Magnetization steps of spins 1/2 on a tube of 4 stacked squares

All 16 sites have spin s = 1/2. H = Σ J Sᵢ·Sⱼ over 28 bonds:
J = 3 on 1–5, 2–6, 3–7, 4–8, 5–9, 6–10, 7–11, 8–12, 9–13, 10–14, 11–15, 12–16
J = 1 on 1–2, 1–4, 2–3, 3–4, 5–6, 5–8, 6–7, 7–8, 9–10, 9–12, 10–11, 11–12, 13–14, 13–16, 14–15, 15–16
Bound the lowest energy E(S) of each total spin. With M the total Sᶻ, which M are provably the ground state's in H − hM?

Bounds on E(S) are rounded outwards (lower ones down, upper ones up), and the largest ε is rounded up. Gaps, steps and percentages come from the printed numbers.

The polarized state has E(8) = 16×0.25 + 12×0.75 = 13. A magnon Σ uᵢS⁻ᵢ lowers this by ε if εuᵢ = Σⱼ J sⱼ(uᵢ − uⱼ). Here Σⱼ J sⱼ is 2.5 on {1,2,3,4,13,14,15,16} and 4 on {5…12}, which leads to ε(ε − 1)²(ε − 2)(ε − 3)(ε − 4)²(ε − 5)(ε² − 6ε + 9/2)(ε² − 8ε + 23/2)²(ε² − 10ε + 41/2) = 0. The largest ε is the top root of ε² − 10ε + 41/2, just under 7.1214. Magnons are bosons whose hard cores and SᶻSᶻ repulsion (J > 0) only raise the energy, so E(8 − k) ≥ 13 − 7.1214k, and ε is the saturation field.

For S = 4, split H − 5M into solvable pieces, whose minima add up to a lower bound. S(A) sums the spins on the sites A, and a ⊗ b → c gives the sizes of two spins and of their sum. M′ is a piece's own M:
  3 S₁·S₅ − 3M′ is least at 1/2 ⊗ 1/2 → 0: 3×(−0.75) − 3×0 = −2.25; likewise S₂·S₆, S₃·S₇, S₄·S₈, S₉·S₁₃, S₁₀·S₁₄, S₁₁·S₁₅ and S₁₂·S₁₆
  S₅·S₉ is least at 1/2 ⊗ 1/2 → 0: −0.75; likewise S₆·S₁₀, S₇·S₁₁ and S₈·S₁₂
  S(1,3)·S(2,4) − 2M′ is least at 1 ⊗ 1 → 1: −1 − 2×1 = −3; likewise S(13,15)·S(14,16)
  S(5,10)·S(6,9) − M′ is least at 1 ⊗ 1 → 0: −2 − 1×0 = −2; likewise S(5,12)·S(8,9), S(6,11)·S(7,10) and S(7,12)·S(8,11)
Bonds in several pieces get their full J: 3×1 = 3 on 5–9 (and bonds equivalent by symmetry). The pieces' fields total 3 + 2 = 5 on 1, 2, 3, 4, 13, 14, 15, 16; 3 + 2×1 = 5 on 5…12. The sum is −8×2.25 − 4×0.75 − 2×3 − 4×2 = −35, so at M = S, E(S) ≥ −35 + 5S.

A moment bound minimizes ⟨H⟩ requiring only ⟨O†O⟩ ≥ 0 for spin polynomials O of a given degree (at degree 3, scalars and vectors on connected sites), and that S² acts as S(S+1) in the moments used. From degree 2 it also uses two facts about a sector's lowest state: ⟨[H, Sᵢ·Sⱼ×Sₖ]⟩ = 0, and ⟨[O, [H, O]]⟩ ≥ 0 for O = Σ c Sᵢ·Sⱼ. At S = 4 the sizes are 16 (<0.1 s), 448 (0.7 s) and 1726 (4 s) moments. Certified bounds on E(S), with the pieces retuned for each S:
S | multiplets | magnons ≥ | pieces ≥ | degree 1 ≥ | degree 2 ≥ | degree 3 ≥ | trial ≤
7 | 15 | 5.878 | 5.000 | −17.888 | 5.878 | 5.878 | 5.879
6 | 104 | −1.243 | −3.000 | −23.287 | −0.770 | −0.637 | −0.615
5 | 440 | −8.365 | −9.000 | −27.849 | −6.610 | −6.342 | −6.230
4 | 1260 | −15.486 | −15.000 | −31.605 | −11.514 | −11.218 | −11.088
3 | 2548 | −22.607 | −19.500 | −34.581 | −15.225 | −14.917 | −14.713
2 | 3640 | −29.729 | −22.200 | −36.798 | −18.026 | −17.773 | −17.578
1 | 3432 | −36.850 | −23.667 | −38.268 | −19.945 | −19.748 | −19.590
0 | 1430 | −43.972 | −25.000 | −39.001 | −20.900 | −20.833 | −20.823

Relative to the spectrum's width, about 13 + 20.823 = 33.823, the worst gaps to the trial energies are 68% for magnons (at S = 0), 14% for pieces (at S = 3), 70% for degree 1 (at S = 7), 1.5% for degree 2 (at S = 3) and 0.60% for degree 3 (at S = 3).

M = S is lowest wherever its trial energy − hS is below the lower bound − hS′ of every other spin S′. That proves these steps below saturation:
  M = 0 between h = 0 and −19.748 + 20.823 = 1.075
  M = 1 between h = −19.59 + 20.833 = 1.243 and −17.773 + 19.59 = 1.817
  M = 2 between h = −17.578 + 19.748 = 2.17 and −14.917 + 17.578 = 2.661
  M = 3 between h = −14.713 + 17.773 = 3.06 and −11.218 + 14.713 = 3.495
  M = 4 between h = −11.088 + 14.917 = 3.829 and −6.342 + 11.088 = 4.746
  M = 5 between h = −6.23 + 11.218 = 4.988 and −0.637 + 6.23 = 5.593
  M = 6 between h = −0.615 + 6.342 = 5.727 and 5.878 + 0.615 = 6.493
  M = 7 between h = 5.879 + 0.637 = 6.516 and 13 − 5.879 = 7.121
The widest of these, at M = 0, spans 15% of the saturation field. The graph is bipartite, so Lieb–Mattis gives S = 0 at h = 0 without any numerics.